Lower bounds from smaller clusters, for charges (−1, +4, −1, −1) of masses (10, 2, 1.5, 1) in a plane

Four point charges move in a continuous plane, with H = Σ pᵢ²/2mᵢ + Σᵢ<ⱼ qᵢqⱼ/rᵢⱼ and ħ = 1. Particles 1 to 4 have charges −1, +4, −1, −1 and masses 10, 2, 1.5, 1. E is the bottom of the spectrum, at zero total momentum. Labels such as 12 name groups of particles. Bound E by splitting H.

Bounds are rounded outwards (lower ones down, upper ones up). Gaps, and percentages of them, come from the printed numbers.

If H is split into pieces, E is at least the sum of their ground energies. An attraction −g/r with kinetic energy νk²/2, where the momentum k is conjugate to the separation, has the ground energy −2g²/ν. An isolated pair has ν = 1/mᵢ + 1/mⱼ:
attracting pairs | g | ν | energy alone
12 | 4 | 0.6 | −160/3
23 | 4 | 7/6 | −192/7
24 | 4 | 1.5 | −64/3

Drop the repulsions (13, 14, 34) and divide each particle's kinetic energy equally among its attractions. Rounded down, the pairs get ν₁₂ = 4/15; ν₂₃ = 5/6; ν₂₄ = 7/6, so E ≥ −2[16/(4/15) + 16/(5/6) + 16/(7/6)] ≥ −185.83. Better, particle 2 gives all to 12. Then ν₁₂ = 0.6; ν₂₃ = 2/3; ν₂₄ = 1, and E ≥ −2[16/0.6 + 16/(2/3) + 16/1] ≥ −133.34.

At zero total momentum p₁ can be eliminated, and any combination Σcₙpₙ with cⱼ − cᵢ = 1 (and c₁ = 0) is conjugate to the separation of i and j. A semidefinite program picks
k₁₂ = p₂ + 0.44p₃ + 0.41p₄, ν₁₂ = 0.55
k₂₃ = −0.18p₂ + 0.82p₃, ν₂₃ = 0.974
k₂₄ = −0.11p₂ + 0.89p₄, ν₂₄ = 1.269
To three decimals, Σνk² is 0.597p₂² + 0.761p₃² + 1.098p₄² + 0.196p₂·p₃ + 0.203p₂·p₄ + 0.198p₃·p₄, and twice the kinetic energy is 0.6p₂² + 0.767p₃² + 1.1p₄² + 0.2p₂·p₃ + 0.2p₂·p₄ + 0.2p₃·p₄. Unrounded, the latter minus the former is positive semidefinite. So E ≥ −2[16/0.55 + 16/0.974 + 16/1.269] ≥ −116.26.

A triple can also keep part of a repulsion. Each takes a positive part of the kinetic form, which fixes its three ν (rounded here, with their shares of the isolated values; the rest of each is spent in triples that lack that pair). Its energy is at least inf (hφ)/φ for its Hamiltonian h and any φ > 0 (Barta). Here log φ is a polynomial of 255 terms in compactified distances, and Bernstein expansions verify the infimum. With optimized shares:
123: potential −2.64/r₁₂ − 2.64/r₂₃ + 1/r₁₃, with ν₁₂ = 0.3932 (66%), ν₂₃ = 0.7514 (64%), ν₁₃ = 0.4186 (55%). Its pair 12 alone would have −35.45, and the triple is above −46.950.
124: potential −1.36/r₁₂ − 2.16/r₂₄ + 1/r₁₄, with ν₁₂ = 0.1996 (33%), ν₂₄ = 0.7344 (49%), ν₁₄ = 0.4560 (41%). Its pair 12 alone would have −18.53, and the triple is above −24.177.
234: potential −1.36/r₂₃ − 1.84/r₂₄ + 1/r₃₄, with ν₂₃ = 0.3730 (32%), ν₂₄ = 0.6551 (44%), ν₃₄ = 0.6640 (40%). Its pair 24 alone would have −10.34, and the triple is above −14.070.
So E ≥ −46.950 − 24.177 − 14.070 ≥ −85.20.

From above, 200 correlated Gaussians give E ≤ −83.55, in ball arithmetic. Relative to that energy:
pieces | E ≥ | gap | seconds
pairs, equal shares | −185.83 | 122% | –
pairs, tuned shares | −133.34 | 60% | –
pairs, mixed momenta | −116.26 | 39% | 0.03
triples | −85.20 | 2.0% | 100
Thus −85.20 ≤ E ≤ −83.55, from the row for triples. Triples close 95% of the gap that pairs leave.

The rest is uncertified. The triples' own trial energies add up to −84.67, so up to about 32% of their gap comes from bounding them, and the rest from the splitting. With the repulsions dropped, the best triples would give about −113. In the Gaussian state the repulsion is 10.6 (13), 7.63 (14) and 5.74 (34), or 73% of the pairs' gap of 32.71. Each triple's mean in that state exceeds its bound. The last column is the loss, relative to |E|, of the best splitting without that triple and its copies.
triple | mean | excess, over all copies | loss without it
123 | −46.367 | 0.583 | 16%
124 | −23.668 | 0.509 | 11%
234 | −13.522 | 0.548 | 7.1%

The relaxations' optimal ⟨1/r⟩, beside the Gaussian state's:
pairs | coupling | pairs' optimum | triples' optimum | Gaussians
12 | −4 | 29.1 | 27 | 26.8
13 | +1 | dropped | 10 | 10.6
14 | +1 | dropped | 7.6 | 7.63
23 | −4 | 16.4 | 12 | 12.4
24 | −4 | 12.6 | 8.9 | 8.52
34 | +1 | dropped | 5.3 | 5.74